Exactly solvable pieces for the spin-1/2 Heisenberg model on a 1/2-depleted body-centred cubic lattice, J = (1, 1/2, 1/2)

Spins 1/2 sit on an infinite body-centred cubic lattice with 1/2 of its sites removed. Its 3D cell has four sites (A1, A2, B1, B2), and A2(0,−1,0) is A2 shifted by (0,−1,0) cells. Each cell's six bonds form three symmetry classes:
class 1, J₁ = 1: A1–A2, A1–A2(0,−1,0), A1–A2(−1,−1,0) (making sheets)
class 2, J₂ = 1/2: A1–B1, A2–B2(0,0,−1) (making dimers)
class 3, J₃ = 1/2: B1–B2 (making dimers)
H = Σ J Sᵢ·Sⱼ counts each bond once, with ħ = 1. Bound the ground-state energy per site, e.

Decimal bounds are rounded outwards (lower ones down, upper ones up). Gaps and percentages come from the printed numbers.

Let cₖ be the mean of ⟨S·S⟩ over class k. The classes have 3/4, 1/2 and 1/4 bonds per site, so e = (3/4)c₁ + (1/4)c₂ + (1/8)c₃. An operator inequality on a small piece, averaged over its symmetry copies, constrains c₁, c₂ and c₃ in any state. Minimizing e under such constraints gives a lower bound. A piece's sites are numbered as listed, and a sum of spins shares its letter with its quantum number.

Single bonds allow −3/4 ≤ c₁, c₂, c₃ ≤ 1/4, so e ≥ −27/32, with the optimum c = (−3/4, −3/4, −3/4).

Stars.
(a) On the two-arm star {B1, A1, B2}, K = S₂+S₃ and T = S₁+K give S₁·K = (1/2)T(T+1) − (1/2)K(K+1) − 3/8, with minimum −1 at (K, T) = (1, 1/2) (next 0 at (0, 1/2), then 1/2 at (1, 3/2)). Its bonds 1–2 (class 2) and 1–3 (class 3) give c₂ + c₃ ≥ −1, which the last optimum's −3/2 violates.
(b) On the three-arm star {A1, A2, A2(0,−1,0), A2(−1,−1,0)}, K = S₂+S₃+S₄ and T = S₁+K give S₁·K = (1/2)T(T+1) − (1/2)K(K+1) − 3/8, with minimum −5/4 at (K, T) = (3/2, 1) (next −3/4 at (1/2, 0), then 1/4 at (1/2, 1)). Its three bonds of class 1 give 3c₁ ≥ −5/4, which the last optimum's −9/4 violates.
(c) On the four-arm star {A1, A2, B1, A2(0,−1,0), A2(−1,−1,0)}, K = S₂+S₃+S₄+S₅ and T = S₁+K give S₁·K = (1/2)T(T+1) − (1/2)K(K+1) − 3/8, with minimum −3/2 at (K, T) = (2, 3/2) (next −1 at (1, 1/2), then 0 at (0, 1/2)). Its bonds 1–2, 1–4, 1–5 (class 1) and 1–3 (class 2) give 3c₁ + c₂ ≥ −3/2, which the last optimum's −3 violates.
By (a), (b) and (c), e = (1/8)(c₂ + c₃) + (1/8)(3c₁) + (1/8)(3c₁ + c₂) ≥ −1/8 − 5/32 − 3/16 = −15/32, now at c = (−5/12, −1/4, −3/4).

Trial states give upper bounds.
Put A2 and B1 down and A1 and B2 up in every cell. Then 3 of 3, 2 of 2 and 1 of 1 bonds are antiparallel, so c = (−1/4, −1/4, −1/4) and e ≤ −9/32 = −0.28125.
On each antiparallel bond, with i up and j down, now apply exp(−2iθ SˣᵢSʸⱼ), and write s = sin θ, u = cos θ. These gates commute, and a partner of spin S shortens a site's mean spin by u^(2S). Summing 2S over a site's partners gives m = 4 (A1, A2) and 2 (B1, B2). With g = uᵐ⁻¹, a gated bond's ⟨S·S⟩ is multiplied by gᵢgⱼ + s(gᵢ + gⱼ):
  c₁ = −(1/4)u⁶ − (1/2)su³
  c₂ = −(1/4)u⁴ − (1/4)su − (1/4)su³
  c₃ = −(1/4)u² − (1/2)su
At s = 0.3, c ≈ (−0.318605, −0.343677, −0.370591) and e ≤ −0.3711.
Or isolate the bond {A1, A2} and the bond {B1, B2}, repeated in every cell. Rotation-averaged ground states make all other bonds vanish. So e ≤ (−3/4 − 3/8)/4 = −9/32 = −0.28125.

Each row keeps the pieces above it, except in the last column. Gaps run from the exact fractions above to the −0.3711 of the gated state, relative to its magnitude.
pieces added | inequalities kept for these pieces (the strongest for each left side) | e ≥ | gap | e ≥ from these and single bonds
single bonds | 6 | −0.8438 | 127% | −0.8438
stars | 5 | −0.4688 | 26% | −0.4688
Of the inequalities kept in all rows together, two aren't printed above, as no bound in the table needs them.

So −0.4688 ≤ e ≤ −0.3711. The gated state leaves slack 0.2857 in (a), 0.2942 in (b) and 0.2005 in (c). Multiplied by 1/8, 1/8 and 1/8, that is 37%, 38% and 26% of the gap of 0.0977 (101% in all, owing to rounding). With e ≤ −0.3711, the inequalities above force −0.417 ≤ c₁ ≤ −0.203; c₂ ≤ 0.141; c₃ ≤ 0.032.